Ground state of 26 particles with the Yukawa repulsion exp(−2r)/r on a ring torus

26 identical classical particles lie on the torus (ρ − 3)² + z² = 1 (ρ is the distance from the z axis). Each of the 325 pairs adds v = exp(−2r)/r, with r the straight-line distance. Enclose the lowest energy E₀ over all configurations.

Bounds are rounded outwards (lower ones down, upper ones up). Gaps come from the printed bounds.

The tangent in r² at r = 5.77 gives v ≥ 1.2263×10⁻⁵ − 3.1768×10⁻⁷r² (rounded outwards). All points lie in a ball of squared radius 16, so Σ_pairs r² ≤ 10816, and E₀ ≥ 0.0005. A regular 26-gon at ρ = 4 has the distances 0.964, 1.915, 2.837, 3.718, 4.545, 5.305, 5.988, 6.584, 7.084, 7.48, 7.768, 7.942, 8. Unrounded, they give v = 0.151, 0.0114, 0.00121, 0.000159, 2.48×10⁻⁵, 4.65×10⁻⁶, 1.05×10⁻⁶, 2.90×10⁻⁷, 9.93×10⁻⁸, 4.26×10⁻⁸, 2.31×10⁻⁸, 1.59×10⁻⁸, 1.41×10⁻⁸, so E₀ ≤ 4.26.

The best of 600 numerical descents (point group C2), with its particles grouped by place on the meridian, and with distances and energies from the unrounded positions:
particles | ρ | z | azimuths φ (°) | nearest r | Σv within
1 | 2.178 | 0.57 | 28 | 1.878 | 0
5 | 2.48 to 2.87 | 0.85 to 0.99 | 108 167 224 279 331 | 1.86 to 1.9 | 0.01282
1 | 3.392 | 0.92 | 61 | 1.896 | 0
12 | 3.81 to 3.99 | −0.58 to 0.58 | 0 29 84 114 139 168 195 223 251 278 306 334 | 1.86 to 1.9 | 0.08996
1 | 3.392 | −0.92 | 53 | 1.896 | 0
5 | 2.48 to 2.87 | −0.99 to −0.85 | 6 142 195 250 307 | 1.86 to 1.9 | 0.01282
1 | 2.178 | −0.57 | 86 | 1.878 | 0
Pairs between rows add 0.48645. The total, verified and rounded up, gives E₀ ≤ 0.6021.

Let K(x, x′) = Σ_m K_m(s, s′) cos m(φ − φ′), s being the place on the meridian. If each K_m is a positive semidefinite form in a few functions of s, then Σ_ij K, with i = j included, is a sum of squares. Subtracting it and sharing the one-body terms among the pairs gives E₀ ≥ 325 min [v − 2K(x, x′) + W(x) + W(x′)] with W = −K(x, x)/25. With functions adapted to the trial configuration above, a semidefinite program picks K at sampled positions, and the minimum is then bounded rigorously on small cells that cover all positions. Its dual, the relaxed optimum, is a pair distribution that no configuration need have. The table gives its (uncertified) particle count and mean z in zones cut midway between the rows above. Gaps are relative to 26a|v′(a)| = 1.50, with a = 1.89 the median nearest distance.
functions for m = 0, 1, … | relaxed optimum | lower bound | gap | seconds
4 3 1 1 1 | 0.63 at 0.44, 4.07 at 0.93, 3.72 at 0.87, 8.82 at −0.02, 4.22 at −0.88, 3.6 at −0.95, 0.94 at −0.19 | 0.150 | 30% | 6.1
4 3 3 3 2 1 1 | 2.15 at 0.55, 1.65 at 0.87, 3.43 at 0.92, 11.08 at 0.02, 4.03 at −0.9, 1.47 at −0.84, 2.19 at −0.58 | 0.352 | 17% | 6.4
6 5 5 5 4 3 2 1 1 1 | 1.39 at 0.54, 4.2 at 0.93, 2.09 at 0.91, 10.32 at −0.02, 1.96 at −0.91, 3.81 at −0.94, 2.23 at −0.49 | 0.5409 | 4.1% | 7.0
8 7 7 7 7 6 5 5 3 3 2 1 1 1 | 1.9 at 0.52, 3.46 at 0.94, 2.27 at 0.91, 10.53 at 0.01, 2.34 at −0.89, 3.57 at −0.94, 1.93 at −0.5 | 0.5877 | 0.96% | 12
12 9 9 9 9 9 8 7 7 5 5 4 3 3 2 1 1 | 0.7 at 0.43, 5.34 at 0.91, 0.74 at 0.9, 12.44 at ≈0, 0.74 at −0.91, 5.31 at −0.91, 0.73 at −0.41 | 0.5937 | 0.56% | 21

Of the best kernel's gap of 0.0084 (with shares from unrounded values), 22% is the trial's Σ_ij K, led by m = 5 (7%) and m = 1 (4%). Passing from sampled positions to whole cells loses 16%, and the rest is pairs above the minimum.

In all, 0.5937 ≤ E₀ ≤ 0.6021, a gap of 0.56% against the tangent's 40%.